Pairing of 46 active electrons in shells of a spherical metal cluster: quasi-spin bounds

Above eleven frozen levels, the model keeps six levels (1i, 3p, 1j, 2g, 3d, 4s) at ε = 0, 0.8, 2.5, 2.6, 4.1, 4.7 (in model units), with room for Ω = 13, 3, 15, 9, 5, 1 time-reversed pairs. All 46 electrons are paired (seniority 0). With p_j pairs in level j, and S₊ = Σ S_j₊ creating a pair in any state,
H = 1.6 p₂ + 5 p₃ + 5.2 p₄ + 8.2 p₅ + 9.4 p₆ − G S₊S₋, G = 0.25.
Bound the lowest energy E in this sector.

Bounds are rounded outwards (lower ones down, upper ones up), and the terms that go into them to the safe side. Gaps come from the printed numbers, unless stated otherwise.

The levels are quasi-spins 13/2, 3/2, 15/2, 9/2, 5/2, 1/2, with S_j₊S_j₋ = p_j(Ω_j − p_j + 1). The Fermi sea p = (13, 3, 7, 0, 0, 0) gives E ≤ 39.8 − 0.25·(13·1 + 3·1 + 7·9) = 20.05. The total quasi-spin is ≤ 23, so its Casimir gives S₊S₋ ≤ 23·24 = 552 and E ≥ 39.8 − 0.25·552 = −98.2. The state φ that attains 552 fills each level to 1/2, and has energy (1/2)·177 − 138 ≤ −49.5.

Schur complement. The state φ draws 23 of 46 places without replacement, so its energy variance is (23·23/45)·[1050.6/46 − (177/46)²] ≤ 94.44. Orthogonal to φ the quasi-spin is ≤ 22, so S₊S₋ ≤ 22·23 and H ≥ 39.8 − 0.25·506 = −86.7. The lower root of (−49.5 − E)(−86.7 − E) = 94.44 gives E ≥ −89.1.

Cauchy–Schwarz. With weights w = 0.27, 0.08, 0.31, 0.19, 0.11, 0.04 of sum 1, S₊S₋ ≤ Σ S_j₊S_j₋/w_j, so H ≥ Σ f_j(p_j) with convex f_j:
f₁ = −(0.25/0.27) p(14 − p), increments −12.0, −10.2, −8.3, −6.5, …, 10.2
f₂ = 1.6 p − (0.25/0.08) p(4 − p), increments −7.8, −1.5, 4.7
f₃ = 5 p − (0.25/0.31) p(16 − p), increments −7.1, −5.5, −3.9, −2.3, …, 15.5
f₄ = 5.2 p − (0.25/0.19) p(10 − p), increments −6.6, −4.0, −1.4, 1.3, …, 14.4
f₅ = 8.2 p − (0.25/0.11) p(6 − p), increments −3.2, 1.4, 5.9, 10.5, 15.0
f₆ = 9.4 p − (0.25/0.04) p(2 − p), increments 3.2
The 23 smallest increments end at 2.6 (next: 2.8) and give p = (8, 2, 7, 4, 2, 0), so E ≥ −44.45 − 9.3 − 15.81 − 10.78 − 1.79 + 0 ≥ −82.2.

Two-level pieces. Write H as a sum of five pieces, each with one step of the spectrum and a share of G, so that E is at least the sum of their minima. With q pairs above level k, a piece is tridiagonal in q, for two quasi-spins that Perron–Frobenius makes maximal.
k | piece | quasi-spins | q | lowest ≥
1 | 1.6 q − 0.055 S₊S₋ | 13/2, 33/2 | 10 to 23 | −6.33
2 | 3.4 q − 0.12 S₊S₋ | 8, 15 | 7 to 23 | −20.77
3 | 0.2 q − 0.0075 S₊S₋ | 31/2, 15/2 | 0 to 15 | −2.94
4 | 3 q − 0.065 S₊S₋ | 20, 3 | 0 to 6 | −30.40
5 | 1.2 q − 0.0025 S₊S₋ | 45/2, 1/2 | 0 to 1 | −1.33
Piece 4 has diagonal (−26.91, −24.56, −21.95, −19.08, −15.95, −12.56, −8.91) and off-diagonal −0.065·(√2484, √4180, √5040, √5040, √4180, √2484). Shifted by 30.40, its pivots are 3.49, 2.83, 2.22, 1.71, 2.00, 9.00, 20 > 0.
Piece 5 has diagonal (−1.3225, −0.1225) and off-diagonal −0.0025·(23). Shifted by 1.33, its pivots are 0.00750, 0.77 > 0.
Summing all five, E ≥ −61.77.

Barta. No off-diagonal element of H is positive, so E is at least the least local energy Hψ/ψ of any ψ > 0. With the amplitude Π x_j^p_j on each placement of the 23 pairs, Hψ/ψ = Σ 2ε_j p_j − G[23 + (Σ p_j/x_j)(Σ (Ω_j − p_j) x_j)]. For x = 1, 0.917, 0.656, 0.643, 0.521, 0.483, the five lowest of the 5,752 fillings p and the highest are
(0, 0, 14, 9, 0, 0): 116.8 − 0.25·(23 + 35.339·19.495) ≥ −61.19
(0, 0, 15, 8, 0, 0): 116.6 − 0.25·(23 + 35.308·19.482) ≥ −61.12
(0, 0, 13, 9, 1, 0): 120 − 0.25·(23 + 35.734·19.63) ≥ −61.12
(0, 0, 9, 9, 5, 0): 132.8 − 0.25·(23 + 37.314·20.17) ≥ −61.11
(0, 0, 8, 9, 5, 1): 137.2 − 0.25·(23 + 37.86·20.343) ≥ −61.10
(7, 3, 7, 0, 5, 1): 90.2 − 0.25·(23 + 32.61·17.035) ≥ −54.43
So E ≥ −61.19.

The projected BCS state (S₁₊ + 0.87 S₂₊ + 0.64 S₃₊ + 0.63 S₄₊ + 0.49 S₅₊ + 0.44 S₆₊)²³|0⟩/23! has a squared norm of about 5456252, the t²³ coefficient of (1 + t)¹³ (1 + 0.7569 t)³ (1 + 0.4096 t)¹⁵ (1 + 0.3969 t)⁹ (1 + 0.2401 t)⁵ (1 + 0.1936 t). It has ⟨p⟩ ≈ 8.68, 1.81, 6.70, 3.95, 1.59, 0.273 and, from unrounded values, Σ 2ε_j⟨p_j⟩ ≤ 72.5359 and ⟨S₊S₋⟩ ≥ 520.4916, so E ≤ 72.5359 − 0.25·520.4916 ≤ −57.587. Barta's least and greatest local energies Hψ/ψ for a converged ψ > 0 (5,752 components, 0.2 s) give −57.591 ≤ E ≤ −57.590, with ⟨p⟩ ≈ 8.67, 1.81, 6.72, 3.95, 1.58, 0.274. That upper bound is a gain of 77.64 on the sea, of which this projected state misses 0.0039%.

The column G = 0.25 gives the gap from each lower bound above to −57.590, as a share of that gain. The other two use their own gains, and retuned, unrounded bounds.
method | G = 0.0625 | G = 0.25 | G = 1 | time
Casimir | 301% | 52% | 11% | <1 ms
Schur | 288% | 41% | 2.1% | <1 ms
Cauchy–Schwarz | 88% | 32% | 25% | 0.1 s
two-level pieces | 51% | 5.4% | 0.30% | 0.2 s
Barta | 45% | 4.6% | 0.25% | 50 ms